The first heavy-hole miniband of a Ge/SiGe superlattice with three layers in 8 nm

At zero in-plane momentum, a heavy hole's envelope u(z) has H = −(d/dz) p (d/dz) + V, with p = (38.1/m) meV nm² for a relative mass m. These model layers repeat without end:

layer | material | d (nm) | V (meV) | m
1 | Si0.3Ge0.7 | 2 | 210 | 0.22
2 | Ge | 4 | 0 | 0.2
3 | Si0.15Ge0.85 | 2 | 100 | 0.21

Enclose miniband 1 for all Bloch vectors, in meV.

All bounds are rounded outwards (lower ones down, upper ones up). Widths, gaps and percentages come from the printed bounds.

A free (Neumann) cut lets u jump, so it can only lower the levels. A hard (Dirichlet) one forces u = 0, and can only raise them. Neither leaves any dependence on the Bloch vector. Cutting all three interfaces leaves boxes with levels V + p(jπ/d)², from j = 0 if free and j = 1 if hard. Here p ≈ 173.182, 190.50, 181.43 and pπ²/d² ≈ 427.31, 117.51, 447.66. Rounded outwards, the free levels start 0, 100 and the hard ones 118, 471.

Each level is certified by a count. A layer's solution with end values u and w gives ⟨H − E⟩ = a(u² + w²) − 2buw, where q = √(|E − V|/p), a = pq cot qd and b = pq/sin qd (hyperbolic if E < V). Adding these forms gives an exact Schur complement, a cyclic matrix in which neighbouring interfaces couple by −b (the last by +b if u is antiperiodic). So the levels below E number Σ ⌊qd/π⌋, over layers with E > V, plus that matrix's negative pivots (Wittrick–Williams).

By Floquet theory the bottom of miniband 1 is the first periodic level. At E = 42.1, with p and q unrounded in the later columns:

layer | E − V | q | qd | a | b
1 | −167.9 | 0.9846 | 1.969 | 177.295 | 48.541
2 | 42.1 | 0.4701 | 1.880 | −28.649 | 94.026
3 | −57.9 | 0.5649 | 1.130 | 126.384 | 73.947

From the interface before layer 1, the diagonal is 303.679, 148.646, 97.735 and the corner entry −73.947. These rounded entries have pivots 304, 141, 0.21, of the same signs as the exact ones, so the count is 0 + 0 = 0 and the bottom is above 42.1.

The top of miniband 1 is the first antiperiodic level. At E = 46.6:

layer | E − V | q | qd | a | b
1 | −163.4 | 0.9713 | 1.943 | 175.275 | 49.229
2 | 46.6 | 0.4946 | 1.978 | −40.678 | 102.626
3 | −53.4 | 0.5425 | 1.085 | 123.800 | 75.088

From the interface before layer 1, the diagonal is 299.075, 134.597, 83.122 and the corner entry 75.088. These rounded entries have pivots 299, 126, −0.14, of the same signs as the exact ones, so the count is 0 + 1 = 1 and the top is below 46.6.

Bisecting on the same count gives the levels for each choice of cut:

cut at | bottom ≥ | top ≤ | excess over the last row's width | time
every interface | 0 | 118 | 2540% | –
middle of layer 1 only | 40.77 | 47.98 | 61% | 44 ms on average
middle of layer 2 only | 38.7 | 128.7 | 1913% | –
middle of layer 3 only | 35.6 | 53.5 | 300% | –
no cut | 42.12 | 46.59 | – | 33 ms

The free cut in layer 1 loses about 1.4 at the bottom. Adding γu² just after it and subtracting γu² just before it changes nothing in the uncut crystal, but makes the bound 41.76 at γ = 39, 42.12 at γ = 79 and 30.48 at γ = 160 meV nm. These γ are chosen from the uncut crystal's edge state, as about half, once and twice its p(du/dz)/u ≈ 78.6 there.

With no cut, the bottom is also at most 42.13 and the top at least 46.58, so the width lies in [4.45, 4.47]. Miniband 2 starts in [137.28, 137.29], so the gap above lies in [90.69, 90.71].